Closed-form bounds for 1-phenylnaphthalene in the Hubbard model

The molecule is C₁₆H₁₂, with the SMILES c1ccc(-c2cccc3ccccc23)cc1. Its 16 carbons, numbered in that order, have one π orbital each, and the 18 bonds are 1–2–…–14, 15–16, 1–16, 4–15, 5–14 and 9–14. The Hamiltonian is H = −t Σ hᵢⱼ + U Σ nᵢ↑nᵢ↓, where hᵢⱼ = Σσ (c†ᵢσ cⱼσ + h.c.) hops along a bond. Here t = 1 and U = 12, so energies are in units of t.

We bracket E₀, the lowest energy of this finite lattice model with 16 π electrons, from the bond graph and its spectrum. Working figures are rounded, while bounds come from interval arithmetic.

Bounds are rounded outwards (lower ones down, upper ones up), and working figures to the nearest. Gaps and percentages come from the printed bounds, and a percentage after “at least” is rounded down.

The graph is bipartite, with the eight atoms 1, 3, 5, 7, 9, 11, 13 and 15 on one sublattice and eight on the other, so by Lieb's theorem the ground state has spin 0. Its adjacency matrix A has no zero eigenvalues, and the eigenvalues are ±x, where y = x² solves y⁸ − 18y⁷ + 129y⁶ − 479y⁵ + 1006y⁴ − 1221y³ + 832y² − 286y + 36 = 0. So x = 2.41295, 2.05507, 1.63749, 1.41421, 1 (three times) and 0.52250. Dropping the repulsion gives E₀ ≥ −2Σx ≥ −22.085.

At half filling the repulsion equals 6Σ(nᵢ − 1)². Give each atom all of its repulsion and half of each hop. Its d neighbours act as one orbital with hopping √d/2, so that star's lowest energy is 3 − √(9 + d). With 12 of degree 2 and four of degree 3, E₀ ≥ −12×0.3167 − 4×0.4642 = −5.6572.

Langer and Mattis's bound splits H − 48 by spin, into two copies of Tσ + 3Σsᵢ(nᵢσ − ½), where Tσ is one spin's hopping and sᵢ = 2nᵢ,−σ − 1 = ±1 is conserved. With s the diagonal matrix of those signs, each is at least −½tr√(A² + 9 − 3(As + sA)). Changing sign on one sublattice reverses only the last term, so by concavity it can be dropped:
E₀ ≥ 48 − tr√(A² + 9) ≈ 48 − 2(3.8500 + 3.6364 + 3.4178 + 3.3166 + 3×3.1623 + 3.0452) = −5.5058, and the certified bound is E₀ ≥ −5.506.

Counting closed walks avoids the eigenvalues. From tr A² = 36, Jensen's inequality gives E₀ ≥ 48 − 16√(9/4 + 9) ≥ −5.666. The graph has 18 bonds, 24 two-bond paths, 33 three-bond paths, four three-armed stars and three 6-cycles, so tr A⁴ = 2×18 + 4×24 = 132 and tr A⁶ = 2×18 + 12×24 + 6×33 + 12×4 + 12×3 = 606. The Gauss rule with these moments of y = x² has nodes at the roots of 34y² − 206y + 183, 1.0813 and 4.9775, with weights 11.2008 and 4.7992. It can only overestimate √(y + 9), whose fourth derivative is negative, so E₀ ≥ −5.507, which recovers 99% of the 0.160 that Jensen lost.

For upper bounds, let the two spins fill the negative levels of −A with opposite staggered potentials ±Δ. At Δ = 5.8, with ω = √(x² + Δ²), each eigenvalue ±x contributes −x²/ω to the hopping energy and Δ/ω to the total staggered moment.

x | eigenvalues | ω | x²/ω | Δ/ω
2.41295 | 2 | 6.28190 | 0.92684 | 0.92329
2.05507 | 2 | 6.15332 | 0.68635 | 0.94258
1.63749 | 2 | 6.02672 | 0.44491 | 0.96238
1.41421 | 2 | 5.96992 | 0.33501 | 0.97154
1.00000 | 6 | 5.88558 | 0.16991 | 0.98546
0.52250 | 2 | 5.82349 | 0.04688 | 0.99597

The hopping energy is −5.89944, and the moment per atom is m = 0.969018. Each atom's double occupancy is (1 − mᵢ²)/4, and uneven moments only lower the total, so this spin-density wave's repulsion is at most 48(1 − m²) ≈ 2.92820, and E₀ ≤ −2.971.

A product of singlets puts the six-electron ground state on the hexagons {1, 2, 3, 4, 15, 16} and {5, 6, 7, 8, 9, 14} (at most −1.3998 each) and the two-electron one on 10–11 and 12–13 (6 − √40 = −0.3246 each). The other four bonds average to zero, so E₀ ≤ −3.448.

With the product of singlets, −5.506 ≤ E₀ ≤ −3.448, a gap of 60% of that state's binding energy from separate atoms. A matrix-product state of bond dimension 200 reaches −3.963, so at least 25% of that gap is on the upper side. The ground state is also a trial state at any other U′, with energy E₀ + (U′ − 12)D, where D = Σ⟨nᵢ↑nᵢ↓⟩. Langer and Mattis's bound is −8.843 at U′ = 6.5 and −2.570 at U′ = 27.5, so (−2.570 + 3.963)/15.5 ≤ D ≤ (−3.963 + 8.843)/5.5. The mean double occupancy D/16 therefore lies between 0.005 and 0.056.